Spectral gap of a quantum graph with 13 vertices and 16 wires

The wires are AC, AJ, BG, CD, DF, GI of length 1; EF, EG, FH, HL of length 2; BI, CE, DK of length 3; AB, GH, IM of length 4. The Hamiltonian is −d²/dx², with ψ continuous and outgoing slopes that add up to zero at each vertex, so λ₁ = 0. Bound the gap λ₂. Then enclose the next levels.

Bounds are rounded outwards (lower ones down, upper ones up). Percentages and ratios come from the printed bounds.

Cutting AJ, DK, HL or IM disconnects the graph, so rearrangement compares it only with an interval of the same length 35 (Nicaise): λ₂ ≥ π²/1225 ≥ 0.00805.

From above, take ψ linear on each wire, with A = −3, B = 3, C = −4, D = −4, E = −2, F = −4, G = 3, H = −3, I = 6, J = −3, K = −7, L = −3, M = 12.

wire | ℓ | ∫ψ′² | ∫ψ | ∫ψ²
AB | 4 | 9 | 0 | 12
AC | 1 | 1 | −7/2 | 37/3
AJ | 1 | 0 | −3 | 9
BG | 1 | 0 | 3 | 9
BI | 3 | 3 | 27/2 | 63
CD | 1 | 0 | −4 | 16
CE | 3 | 4/3 | −9 | 28
DF | 1 | 0 | −4 | 16
DK | 3 | 3 | −33/2 | 93
EF | 2 | 2 | −6 | 56/3
EG | 2 | 25/2 | 1 | 14/3
FH | 2 | 1/2 | −7 | 74/3
GH | 4 | 9 | 0 | 12
GI | 1 | 9 | 9/2 | 21
HL | 2 | 0 | −6 | 18
IM | 4 | 9 | 36 | 336
all | 35 | 178/3 | −1 | 2080/3

With its mean removed, λ₂ ≤ (178/3)/(2080/3 − (−1)²/35) = 6230/72797 ≤ 0.08559.

On all such functions, ∫ψ′² − 0.081∫ψ² has the diagonal (2.088, 1.367, 2.198, 2.198, 1.144, 1.865, 2.534, 1.034, 1.367, 0.973, 0.2523, 0.446, 0.142) and the off-diagonals −1.0135 for ℓ = 1, −0.527 for ℓ = 2, −0.3738 for ℓ = 3 and −0.304 for ℓ = 4. Of its pivots 2.09, 1.32, 1.69, 1.59, 1.03, 0.784, 1.23, 0.407, −1.17, 0.668, 0.193, 0.213, 0.0062, one is negative, so these functions' gap exceeds 0.081. The rest of a general ψ vanishes at the vertices, adds its energy without a cross term, and costs at least π²/16. By Cauchy–Schwarz, 1/λ₂ ≤ 1/0.081 + 16/π², so λ₂ ≥ 0.07159. Dividing the wires into equal elements, the same two arguments give:

length | nodes | lower | upper | width/upper | time
1 | 32 | 0.07652 | 0.07713 | 0.79% | 2 ms
1/2 | 67 | 0.07660 | 0.07676 | 0.21% | 4 ms
1/4 | 137 | 0.076623 | 0.076661 | 0.050% | 10 ms
1/8 | 277 | 0.0766281 | 0.0766375 | 0.012% | 60 ms

On a wire of length ℓ, a solution of energy k² is fixed by its end values, which allows an exact count. The number of levels below k² is Σ⌊kℓ/π⌋ plus the number of negative Gaussian pivots of the vertex matrix with diagonal Σ cot kℓ and off-diagonals −1/sin kℓ.

Here every kℓ is below π, so only the pivots count.

k | pivots, A to M | count
0.27682 | 7.54, 4.77, 6.12, 5.76, 3.74, 2.87, 4.45, 1.49, −4.17, 2.42, 0.694, 0.778, 9.1×10⁻⁶ | 1
0.27683 | 7.54, 4.77, 6.12, 5.76, 3.74, 2.87, 4.45, 1.49, −4.17, 2.42, 0.694, 0.778, −9.3×10⁻⁵ | 2

The count alone gives 0.0766293 ≤ λ₂ ≤ 0.0766349, and its lower bound is 9.5 times the first one.

The same count encloses the next levels, here beside Friedlander's lower bound (nπ/70)² and the levels ((n − 1)π/35)² of an interval, which are no bound in general.

n | Friedlander | interval | lower | upper
3 | 0.0181 | 0.0322 | 0.1374 | 0.1375
4 | 0.0322 | 0.0725 | 0.1793 | 0.1794
5 | 0.0503 | 0.129 | 0.2871 | 0.2872
6 | 0.0725 | 0.201 | 0.3252 | 0.3253
7 | 0.0986 | 0.290 | 0.5735 | 0.5737
8 | 0.128 | 0.395 | 0.7108 | 0.7109
9 | 0.163 | 0.516 | 0.7583 | 0.7584
10 | 0.201 | 0.653 | 1.000 | 1.001
11 | 0.243 | 0.806 | 1.168 | 1.169
12 | 0.290 | 0.975 | 1.249 | 1.250